Freezing one spin at a time: a lower bound for an acyclic C₁₃H₁₅ anion in the Hubbard model

The neutral parent is C₁₃H₁₅, with the SMILES [CH2]C(=CC(=C)C=CC=C)C(=C)C=C. Its 13 carbons, numbered in that order, have one π orbital each, and the 12 bonds are 1–2–3–4–5, 6–7–8–9, 10–11, 12–13, 2–10, 4–6 and 10–12. The Hamiltonian is H = −t Σ hᵢⱼ + U Σ nᵢ↑nᵢ↓, where hᵢⱼ = Σσ (c†ᵢσ cⱼσ + h.c.) hops along a bond. Here t = 1 and U = 2, so energies are in units of t.

We bound E₀, the lowest energy of this finite lattice model with 14 π electrons, from below using only 13×13 matrices.

Bounds are rounded outwards (lower ones down, upper ones up), unless marked “about”. Gaps and percentages come from the printed numbers.

The Hückel levels are ±2.169, ±1.855, ±1.452, ±1.092, ±0.577, ±0.471 and 0, so 14 free electrons close a shell below a gap of 0.471. Minimizing the one-body part and the interaction separately gives about −13.23. From above, the best determinant found, which breaks spin symmetry with |n↑ − n↓| up to 0.62, gives −7.725 and a matrix-product state of bond dimension 200 gives E₀ ≤ −8.697, a correlation energy of 0.972.

Every multiplet has a state with seven electrons of each spin. Write H = H↑ + H↓, where H↑ has the up spins' one-body terms and half of the interaction. The down electrons don't move in H↑ (a Falicov–Kimball model), so its minimum is found by freezing them on seven atoms, raising those by 1, and filling the lowest seven levels. H↓ has the same minimum. There are 1,716 patterns, and all were bounded in interval arithmetic in 0.2 s. These are the lowest eight and the highest two. A bond is cut if just one of its ends holds a frozen electron.

frozen on | equivalent patterns | bonds cut | moving electrons there | energy ≥
{2, 4, 7, 9, 10, 11, 12} | 1 | 9 | 2.38 | −4.7303
{2, 4, 7, 8, 9, 11, 12} | 1 | 10 | 2.39 | −4.7283
{2, 4, 6, 7, 8, 11, 12} | 1 | 9 | 2.43 | −4.6918
{2, 4, 6, 7, 9, 11, 12} | 1 | 10 | 2.44 | −4.6906
{2, 4, 7, 9, 10, 11, 13} | 1 | 10 | 2.45 | −4.6835
{2, 4, 7, 9, 10, 12, 13} | 1 | 9 | 2.45 | −4.6828
{2, 4, 7, 9, 11, 12, 13} | 1 | 11 | 2.46 | −4.6813
{2, 4, 7, 8, 9, 10, 13} | 1 | 9 | 2.45 | −4.6807
{1, 2, 3, 5, 9, 10, 11} | 1 | 4 | not unique | −3.8982
{1, 2, 3, 5, 8, 9, 11} | 1 | 5 | not unique | −3.8913

With {2, 4, 7, 9, 10, 11, 12} frozen, the filled levels are −1.624, −1.257, −0.956, −0.692, −0.201 and 0 (twice), and the next is 1.190. Before rounding, the filled levels add up to the table's first energy, so E₀ ≥ 2×(−4.7303) = −9.4606. That closes 83% of the distance from −13.23 to the upper bound and leaves 79% of the correlation energy.

Nothing yet makes the frozen and the moving electrons share one density, as the two spins do at Sᶻ = 0 in any multiplet. Adding Σ wᵢ(nᵢ↑ − nᵢ↓) to H↑ and subtracting it from H↓ leaves H unchanged, and keeps the halves mirror images. A moving electron now pays wᵢ and a frozen one −wᵢ. The table gives densities per spin and atom for the pattern above, each rounded on its own, and tuned values of w, with w₁ = 0.

atom | frozen | moving | trial state | w
1 | 0 | 0.82 | 0.60 | 0
2 | 1 | 0.35 | 0.55 | −0.14
3 | 0 | 0.78 | 0.63 | −0.03
4 | 1 | 0.34 | 0.55 | −0.15
5 | 0 | 0.84 | 0.60 | 0.01
6 | 0 | 0.73 | 0.51 | −0.1
7 | 1 | 0.28 | 0.52 | −0.1
8 | 0 | 0.69 | 0.50 | −0.12
9 | 1 | 0.22 | 0.51 | −0.07
10 | 1 | 0.52 | 0.51 | −0.13
11 | 1 | 0.33 | 0.52 | −0.07
12 | 1 | 0.32 | 0.50 | −0.12
13 | 0 | 0.76 | 0.50 | −0.09

lowest patterns now | bonds cut | filled levels' sum ≥ | Σw over the pattern | energy ≥
{2, 3, 5, 6, 8, 11, 12} | 11 | −5.0942 | −0.57 | −4.5242
{3, 5, 6, 8, 9, 10, 13} | 10 | −5.0535 | −0.53 | −4.5235
{3, 5, 6, 7, 9, 10, 13} | 10 | −5.0333 | −0.51 | −4.5233
{2, 3, 5, 6, 8, 10, 13} | 10 | −5.1225 | −0.6 | −4.5225
{3, 5, 6, 8, 10, 12, 13} | 9 | −5.1014 | −0.58 | −4.5214
{3, 5, 6, 7, 8, 10, 13} | 9 | −5.0803 | −0.56 | −4.5203

So E₀ ≥ 2×(−4.5242) = −9.0484, and the gap shrinks by 54%, to 36% of the correlation energy. For other U and electron numbers N the same steps give:

U | N | a lowest pattern at w = 0 | bonds cut | E₀ ≥ | with tuned w | E₀ ≤ (determinant)
−4 | 14 | {1, 3, 5, 6, 8, 10, 13} | 12 | −35.998 | −35.744 | −33.570
0.5 | 14 | {2, 4, 7, 8, 9, 11, 12} | 10 | −13.566 | −13.423 | −13.316
4 | 14 | {2, 4, 7, 9, 10, 11, 12} | 9 | −5.331 | −4.790 | −2.405
8 | 14 | {2, 4, 7, 9, 10, 11, 12} | 9 | 0.853 | 1.412 | 4.013
16 | 14 | {2, 4, 7, 9, 10, 11, 12} | 9 | 10.505 | 10.892 | 13.141
2 | 12 | {1, 3, 5, 6, 8, 13} | 9 | −11.461 | −11.049 | −9.725
2 | 16 | {2, 4, 6, 7, 8, 9, 10, 12} | 6 | −6.230 | −5.578 | −4.554